35 spin-polarized electrons in a three-dimensional parabolic dot

N = 35 spin-polarized electrons have H = Σ½(pᵢ² + rᵢ²) + ΣV(rᵢⱼ) on ℝ³, in oscillator units, with V = 0.5/r for each of 595 pair distances r. This is Hooke's atom with ω = 4 in atomic units. E is the ground-state energy.

Bounds are rounded outwards (lower ones down, upper ones up). Gaps come from the printed numbers.

Filling shells gives 1 × 1.5 + 3 × 2.5 + 6 × 3.5 + 10 × 4.5 + 15 × 5.5 = 157.5 for V = 0, of which 156 is internal. Keeping fractions x of the internal kinetic energy and y of the trap leaves 156√(xy).

Tangent: convexity in r² gives 1/r ≥ 3/(2 × 3.45) − r²/(2 × 3.45³). Over 595 pairs that uses 35 × 0.5/3.45³ = 0.42617 of the trap, so E ≥ 1.5 + 156√0.57383 + 446.25/3.45, at least 249.02.

Pairs: give them 0.05 of the kinetic energy and 0.44 of the trap, as 0.1p²/35 + 0.44r²/70 + 0.5/r each. Its levels are certified to be at least 0.2276 in odd states. So E ≥ 1.5 + 156√(0.95 × 0.56) + 595 × 0.2276 ≥ 250.70. Giving them everything, as Hall and Post do, yields 214.09.

Onsager: centre a countercharge 35 on the centre of mass, ρ = 0, filling a ball of radius 3.35. Its potential is at least 52.5(1 − ρ²/33.6675)/3.35, and its self-energy is 735/3.35. Spreading each electron in a ball of radius 3.35/∛35 costs at most 0.9∛35/3.35. As field energy is positive, ΣV + 0.46548 × ½Σρᵢ² ≥ 0.5 × (329.104 − 30.758) up to rounding, so E ≥ 1.5 + 156√0.53452 + 149.173, at least 264.72.

From above, take the closed-shell determinant at internal frequency Ω. By relative quanta q, with 1/r in units of √(Ω/2π):
q | pairs | ⟨1/r⟩ | product
1 | 3045/16 | 4/3 | 253.750
3 | 455/2 | 1 | 227.500
5 | 2205/16 | 5/6 | 114.844
7 | 315/8 | 35/48 | 28.711
The sum is 624.805, so the energy is 1.5 + 78(Ω + 1/Ω) + 124.631√Ω, and Ω = 0.72 gives E ≤ 271.75.

Relative to the shift 271.75 − 157.5, the gaps are 20% for the tangent, 18% for pairs and 6.2% for Onsager, so 264.72 ≤ E ≤ 271.75.

For other N:
N | free | tangent point | tangent bound | radius | Onsager | Ω | upper
17 | 61.5 | 3 | 85.16 | 2.9 | 87.99 | 0.8 | 90.76
34 | 152 | 3.45 | 238.66 | 3.35 | 253.37 | 0.72 | 260.18
36 | 164 | 3.5 | 260.27 | 3.35 | 276.93 | 0.72 | 284.28
70 | 399 | 4.05 | 722.14 | 3.95 | 788.15 | 0.64 | 805.63